Zero-energy scattering off a soft barrier

(a) In three dimensions H = −∇² + V (ħ²/2m = 1), with V = 20/r − 20r for r < 1 and V = 0 beyond. The regular zero-energy solution with ℓ = 0 has the radial part 1 − a/r outside. Enclose a.
(b) The regular zero-energy solution with ℓ = 1 has the radial part r(1 − a/r³) outside. The rest is as in (a).
(c) The regular zero-energy solution with ℓ = 2 has the radial part r²(1 − a/r⁵) outside. The rest is as in (a).

Bounds are rounded outwards (lower ones down, upper ones up). Gaps and percentages come from the rounded numbers as printed.

(a) Write that part as f. Then f + Kf = 1, where K takes each rⁿ in Vf to (n + 3 − rⁿ⁺²)/((n + 2)(n + 3)). K is positive for the product (f, g) = ∫Vfg r²dr, and a = (1, (1 + K)⁻¹1). The Born terms are mₖ = (1, Kᵏ1).

m₀ = (1, 1) = 10 − 5 = 5. As K ≥ 0, a ≤ 5.

K1 = 40/3 − 10r + 5r³/3, so m₁ = (1, K1) = 400/3 − 200/3 − 200/3 + 140/3 − 100/21 = 880/21. Schwinger's a ≥ 2(1, g) − (g, (1 + K)g) with constant g gives a ≥ m₀²/(m₀ + m₁) = 5²/(985/21) = 105/197 > 0.532.

m₂ = (K1, K1) = 16000/9 − 16000/9 − 3500/9 + 11200/9 − 4000/9 − 8000/63 + 1625/18 − 50/9 = 46475/126. The same step on m₀ − a = (1, K(1 + K)⁻¹1) gives a ≤ m₀ − m₁²/(m₁ + m₂) = 5 − (880/21)²/(51755/126) = 4775/6587 < 0.725.

So 0.532 ≤ a ≤ 0.725, a gap of 31% of a itself. Numerically (uncertified) a ≈ 0.6191. On the same scale the lower bound misses it by 14%, and the upper bounds 5.000 and 0.725 by 708% and 17%. The partial sums of the Born series Σ(−1)ᵏmₖ are 5.00, −36.9 and 332, and it diverges, since its terms have begun to grow.

(b) Write that part as rf. Then f + Kf = 1, where K takes each rⁿ in Vf to ((n + 5)/3 − rⁿ⁺²)/((n + 2)(n + 5)). K is positive for the product (f, g) = (1/3)∫Vfg r⁴dr, and a = (1, (1 + K)⁻¹1).

m₀ = (1, 1) = 5/3 − 10/9 = 5/9. As K ≥ 0, a ≤ 5/9 < 0.556.

K1 = 40/9 − 5r + 10r³/9, so m₁ = (1, K1) = 200/27 − 20/3 − 400/81 + 1100/189 − 200/243 = 1360/1701. Schwinger's a ≥ 2(1, g) − (g, (1 + K)g) with constant g gives a ≥ m₀²/(m₀ + m₁) = (5/9)²/(2305/1701) = 105/461 > 0.227.

m₂ = (K1, K1) = 8000/243 − 1600/27 + 4250/729 + 88000/1701 − 1625/54 − 16000/2187 + 2000/243 − 500/729 = 41725/30618. The same step on m₀ − a = (1, K(1 + K)⁻¹1) gives a ≤ m₀ − m₁²/(m₁ + m₂) = 5/9 − (1360/1701)²/(66205/30618) < 0.260.

So 0.227 ≤ a ≤ 0.260, a gap of 13% of a itself. Numerically (uncertified) a ≈ 0.2499. On the same scale the lower bound misses it by 9.2%, and the upper bounds 0.556 and 0.260 by 122% and 4.0%. The partial sums of the Born series Σ(−1)ᵏmₖ are 0.556, −0.244 and 1.12, and it diverges, since its terms have begun to grow.

(c) Write that part as r²f. Then f + Kf = 1, where K takes each rⁿ in Vf to ((n + 7)/5 − rⁿ⁺²)/((n + 2)(n + 7)). K is positive for the product (f, g) = (1/5)∫Vfg r⁶dr, and a = (1, (1 + K)⁻¹1).

m₀ = (1, 1) = 2/3 − 1/2 = 1/6. As K ≥ 0, a ≤ 1/6 < 0.1667.

K1 = 8/3 − 10r/3 + 5r³/6, so m₁ = (1, K1) = 16/9 − 40/21 − 4/3 + 50/27 − 10/33 = 184/2079. Schwinger's a ≥ 2(1, g) − (g, (1 + K)g) with constant g gives a ≥ m₀²/(m₀ + m₁) = (1/6)²/(1061/4158) = 231/2122 > 0.1088.

m₂ = (K1, K1) = 128/27 − 640/63 + 2 + 800/81 − 20/3 − 160/99 + 25/12 − 25/126 = 1513/24948. The same step on m₀ − a = (1, K(1 + K)⁻¹1) gives a ≤ m₀ − m₁²/(m₁ + m₂) = 1/6 − (184/2079)²/(3721/24948) < 0.1142.

So 0.1088 ≤ a ≤ 0.1142, a gap of 4.8% of a itself. Numerically (uncertified) a ≈ 0.11311. On the same scale the lower bound misses it by 3.8%, and the upper bounds 0.1667 and 0.1142 by 47% and 0.96%. The partial sums of the Born series Σ(−1)ᵏmₖ are 0.167, 0.0782 and 0.139.